Closed-walk bounds for the Γ-matrix Kitaev model on the pendant-spin ruby lattice, K = (1, 1, 1)

Spins 3/2, each with five anticommuting Hermitian matrices Γ that square to 1, sit on the infinite ruby lattice with one extra site hanging from every site. Its 2D cell has twelve sites (A1 to A6, B1 to B6), and A4(0,1) is A4 shifted by (0,1) cells. Each cell's 18 bonds form three symmetry classes:
class 1, K₁ = 1: A1–A3, A1–A6, A2–A4, A2–A5, A3–A6, A4–A5 (making triangles)
class 2, K₂ = 1: A1–A2, A1–A4(0,1), A2–A3(−1,0), A3–A5(0,1), A4–A6(−1,0), A5–A6 (making hexagons)
class 3, K₃ = 1: A1–B1, A2–B2, A3–B6, A4–B3, A5–B4, A6–B5 (to the pendant sites, making dimers)
A site uses a different Γ for each of its bonds in H = Σ K ΓᵢΓⱼ. Bound the ground-state energy per site, e, without assuming a flux sector.

Bounds are rounded outwards (lower ones down, upper ones up). Gaps come from the printed bounds.

Kitaev's mapping turns H into free Majorana fermions with conserved bond signs uᵢⱼ = −uⱼᵢ = ±1. For the best signs, e = −⟨|ε|⟩/2, averaged over the eigenvalues ε of Mᵢⱼ = iKuᵢⱼ. Row sums show |ε| ≤ 5. The moments μₙ = ⟨εⁿ⟩ count closed walks, and odd loops cancel against their reverses. Let w₁, w₂, w₃ be the mean product of iu around these loops, from −1 (π flux) to 1:
w₁: A1–A2–A5–A6, three squares a cell
w₂: A1–A2–A4–A5–A6–A3, three hexagons a cell
w₃: A1–A2–A3(−1,0)–A5(−1,1)–A6(−1,1)–A4(0,1), one hexagon a cell
With ΣK² = 5 at A1 and 1 at B1,
  μ₂ = 3
  μ₄ = 23 + 2w₁
  μ₆ = 218 + 48w₁ + 3w₂ + w₃
  μ₈ = 2257 + 824w₁ + 88w₂ + 32w₃ + 40v
where −1 ≤ v ≤ 1 averages the 24 further loops a cell that 8 steps can trace.

Cauchy–Schwarz gives e ≥ −√μ₂/2 ≥ −0.8661. An even polynomial that touches t = |ε| from above at 1 and 3 uses more:
  171 + 235t² − 23t⁴ + t⁶ − 384t = (t − 1)²(t − 3)²(19 + 8t + t²) ≥ 0.
Averaging gives 384⟨|ε|⟩ ≤ 565 + 2w₁ + 3w₂ + w₃, which is at most 571, at w₁ = 1, w₂ = 1 and w₃ = 1. So e ≥ −571/768 > −0.7435.

For a trial sector, take u = 1 along each bond as listed, but −1 on A2–A4 and A1–A4(0,1), repeated in every cell. Then w₁ = −1, w₂ = 1 and w₃ = 1, and this sector has μ₄ = 21 and μ₆ = 174. Hölder's inequality gives e ≤ −√(μ₂³/μ₄)/2 ≤ −0.5669, and polynomials under |ε| of degree 8, 12 and 60 give −0.6291, −0.6549 and −0.6958. An uncertified band sum is −0.6959.

Any even polynomial above |ε| on [0, 5] bounds e from below once every loop is given its worst flux. A linear program picks one of each degree, and Sturm's theorem checks it. The last two columns describe the uncertified optimum, and like the gap they use the loop relations.
degree | loop types | e ≥ | with loop relations | relative gap to −0.6958 | touches at t | w₁, w₂, w₃
2 | 0 | −0.8661 | −0.8661 | 24% | 1.7 | –
4 | 1 | −0.8249 | −0.8249 | 19% | 1.6, 5.0 | −1
6 | 3 | −0.7395 | −0.7395 | 6.3% | 1.0, 3.1 | −0.28, 1, 1
8 | 6 | −0.7340 | −0.7324 | 5.3% | 0.9, 3.0, 5.0 | −0.39, 1, 1
10 | 17 | −0.7169 | −0.7136 | 2.6% | 0.7, 2.5, 3.4 | −0.55, 1, 1
12 | 67 | −0.7148 | −0.7100 | 2.0% | 0.7, 2.4, 3.3, 5.0 | −0.57, 0.57, 0.57
14 | 241 | −0.7083 | −0.7042 | 1.2% | 0.6, 2.0, 2.9, 3.6 | −0.82, −0.30, −0.14
The 9978 loop relations at degree 14 are among the linear inequalities that follow when two loops' signs fix that of a third.

The best lower bound is the table's entry for degree 14 with loop relations, from a separate polynomial that isn't printed. So −0.7042 ≤ e ≤ −0.6958. The 0.0084 between the bounds is too wide for this energy argument to fix the sign of w₁, w₂ or w₃.